Ground-state phase diagram of the 4-state Potts model on the body-centred tetragonal lattice

The infinite body-centred tetragonal lattice consists of the integer points (x, y, z) with all three coordinates even or all odd, with metric R² = x² + y² + 3z². Each site has one of 4 colours s, and H = Σ J δ(sᵢ, sⱼ), counting each pair once, with couplings labelled by symmetry class.

class | R² | example | pairs per site
1 | 4 | (0,0,0) to (2,0,0) | 2
2 | 5 | (0,0,0) to (1,1,1) | 4
5 | 13 | (0,0,0) to (3,1,1) | 8

Bound the ground-state energy per site, E₀, for all real J₁, J₂ and J₅.

With spatial averages P = ⟨δ(sᵢ, sⱼ)⟩, the energy per site is E = 2J₁P₁ + 4J₂P₂ + 8J₅P₅. An inequality that holds in every state of a small cluster can be averaged over all the cluster's symmetry images. That makes it a linear constraint on these moments in any configuration, periodic or not. Below, a, b, c, … are the values on a cluster's sites, in order, and brackets give the classes of their pairs.

On the triangle a (−2,0,0), b (0,0,0), c (1,1,1) [ab in class 1; bc in 2; ac in 5], weights 1, −1, 1 give ⟨Σ N²⟩ = 3 − 2P₁ − 2P₂ + 2P₅ ≥ 1, or L₁ = 1 − P₁ − P₂ + P₅ ≥ 0. Here N is the total weight of the sites of one colour, and 4 integers with a given sum have the least Σ N² when as equal as possible.
On the sites of L₁, weights −1, 1, 1 give ⟨Σ N²⟩ = 3 − 2P₁ + 2P₂ − 2P₅ ≥ 1, or L₂ = 1 − P₁ + P₂ − P₅ ≥ 0.
On the triangle a (0,0,0), b (2,0,0), c (1,1,1) [ab in 1; ac, bc in 2], weights 1, 1, −1 give ⟨Σ N²⟩ = 3 + 2P₁ − 4P₂ ≥ 1, or L₃ = 1 + P₁ − 2P₂ ≥ 0.
On (0,0,0), (0,2,0), (3,1,1) [ab in 1; ac, bc in 5], weights 1, 1, −1 give ⟨Σ N²⟩ = 3 + 2P₁ − 4P₅ ≥ 1, or L₄ = 1 + P₁ − 2P₅ ≥ 0.
On the tetrahedron a (0,0,0), b (0,2,0), c (1,1,1), d (3,1,1) [ab, cd in 1; ac, bc in 2; ad, bd in 5], weights 1, 1, −1, 1 give ⟨Σ N²⟩ = 4 − 4P₂ + 4P₅ ≥ 1+1, or L₅ = 1 − 2P₂ + 2P₅ ≥ 0.
On the sites of L₅, weights 1, 1, 1, −1 give ⟨Σ N²⟩ = 4 + 4P₂ − 4P₅ ≥ 1+1, or L₆ = 1 + 2P₂ − 2P₅ ≥ 0.
On a (0,−2,0), b (−2,0,0), c (0,0,0), d (2,0,0), e (0,2,0), f (−1,−1,1), g (1,−1,1), k (−1,1,1), l (1,1,1), with [ab] for δ(a, b), add these lines, whose means follow the arrows:
  −10([ac] + [bc] + [cd] + [ce]) → −40P₁
  −2([af] + [ag] + [bf] + [bk] + [dg] + [dl] + [ek] + [el]) − 10([cf] + [cg] + [ck] + [cl]) → −56P₂
  11([ak] + [al] + [bg] + [bl] + [df] + [dk] + [ef] + [eg]) → 88P₅
Over 4⁹ states the least sum is −40, so L₇ = 5 − 5P₁ − 7P₂ + 11P₅ ≥ 0.
On the sites of L₇, add:
  [fg] + [fk] + [gl] + [kl] − 8([ac] + [bc] + [cd] + [ce]) → −28P₁
  −2([af] + [ag] + [bf] + [bk] + [dg] + [dl] + [ek] + [el]) − 8([cf] + [cg] + [ck] + [cl]) → −48P₂
  9([ak] + [al] + [bg] + [bl] + [df] + [dk] + [ef] + [eg]) → 72P₅
  [ab] + [ad] + [be] + [de] − 2([fl] + [gk]) → 0, in a further class 3, with R² = 8
Over 4⁹ states the least sum is −32, so L₈ = 8 − 7P₁ − 12P₂ + 18P₅ ≥ 0.

These, with the obvious P₁ ≥ 0, P₂ ≥ 0 and P₅ ≥ 0, enclose a polytope with 11 vertices. As E is linear, its least value at a vertex bounds E₀ from below.

vertex | k with Lₖ = 0 | P₁ | P₂ | P₅ | E
I | 1, 2, 3, 4 | 1 | 1 | 1 | 2J₁ + 4J₂ + 8J₅
II | 1, 2, 7 | 1 | 0 | 0 | 2J₁
III | 3, 4 | 0 | 1/2 | 1/2 | 2J₂ + 4J₅
IV | 2, 6 | 1/2 | 0 | 1/2 | J₁ + 4J₅
V | 3, 5 | 0 | 1/2 | 0 | 2J₂
VI | 1, 3, 5, 7, 8 | 1/2 | 3/4 | 1/4 | J₁ + 3J₂ + 2J₅
VII | 2, 4, 6 | 1/2 | 1/4 | 3/4 | J₁ + J₂ + 6J₅
VIII | 4, 6 | 0 | 0 | 1/2 | 4J₅
IX | – | 0 | 0 | 0 | 0
X | 7, 8 | 4/11 | 5/11 | 0 | (8J₁ + 20J₂)/11
XI | 5, 8 | 2/7 | 1/2 | 0 | (4J₁ + 14J₂)/7

Periodic structures realize these:
I: colour 1 everywhere.
II: colour 1 where x ≡ 0 mod 2; otherwise colour 2 (2-site cell).
III: colour 1 where x − y ≡ 0 mod 4; otherwise colour 2 (2-site cell).
IV: colour 1 where y ≡ 0 mod 3; colour 2 for 1; otherwise colour 3 (3-site cell).
V: colour 1 where x − y ≡ 0 mod 3; colour 2 for 2; otherwise colour 3 (3-site cell).
VI: colour 1 where x − y ≡ 0, 2 mod 8; otherwise colour 2 (4-site cell).
VII: colour 1 where 3x − y ≡ 0, 2 mod 8; otherwise colour 2 (4-site cell).
VIII: colour 1 where 3x − y ≡ 0 mod 8; colour 2 for 2; colour 3 for 6; otherwise colour 4 (4-site cell).
IX: colour 1 where x + y + z ≡ 0 mod 4; colour 2 for 2; colour 3 for 3; otherwise colour 4 (4-site cell).

No structure was found for X or XI, so the bounds do not meet everywhere. At J₁ = −1, J₂ = −1, J₅ = 1, for example, XI and II give −18/7 ≤ E₀ ≤ −2, a gap of 9.5% of the range of the realized vertices' energies, −2 to 4. A structure found away from the vertices narrows this gap. A realized vertex is a ground state wherever no adjacent vertex (in brackets) is lower, for example:
III: J₁ + J₂ + 2J₅ ≥ 0 (I), J₅ ≤ 0 (V), J₂ ≤ 0 (VIII).
IV: J₁ ≥ 4J₅ (II), J₂ + 2J₅ ≥ 0 (VII), J₁ ≤ 0 (VIII).
V: J₅ ≥ 0 (III), J₁ + J₂ + 2J₅ ≥ 0 (VI), J₂ ≤ 0 (IX), J₁ ≥ 0 (XI).
VI: J₁ + J₂ + 6J₅ ≥ 0 (I), J₁ ≥ 3J₂ + 2J₅ (II), J₁ + J₂ + 2J₅ ≤ 0 (V), 3J₁ + 13J₂ + 22J₅ ≤ 0 (X), 3J₁ + 7J₂ + 14J₅ ≤ 0 (XI).
VII: J₁ + 3J₂ + 2J₅ ≥ 0 (I), J₂ + 2J₅ ≤ 0 (IV), J₁ + J₂ + 2J₅ ≤ 0 (VIII).
VIII: J₂ ≥ 0 (III), J₁ ≥ 0 (IV), J₁ + J₂ + 2J₅ ≥ 0 (VII), J₅ ≤ 0 (IX).
IX: J₁ ≥ 0 (II), J₂ ≥ 0 (V), J₅ ≥ 0 (VIII).

The last table starts from the box in which each moment has its own range, and admits the Lₖ by cluster size. It counts the region's vertices and those that a structure realizes. The searches whose results were kept took 0.3 s.

inequalities | vertices | realized | relative volume
none | 8 | 3 | 2.86
up to 3 sites | 8 | 6 | 1.03
up to 4 sites | 10 | 9 | 1.01
up to 9 sites | 11 | 9 | 1.00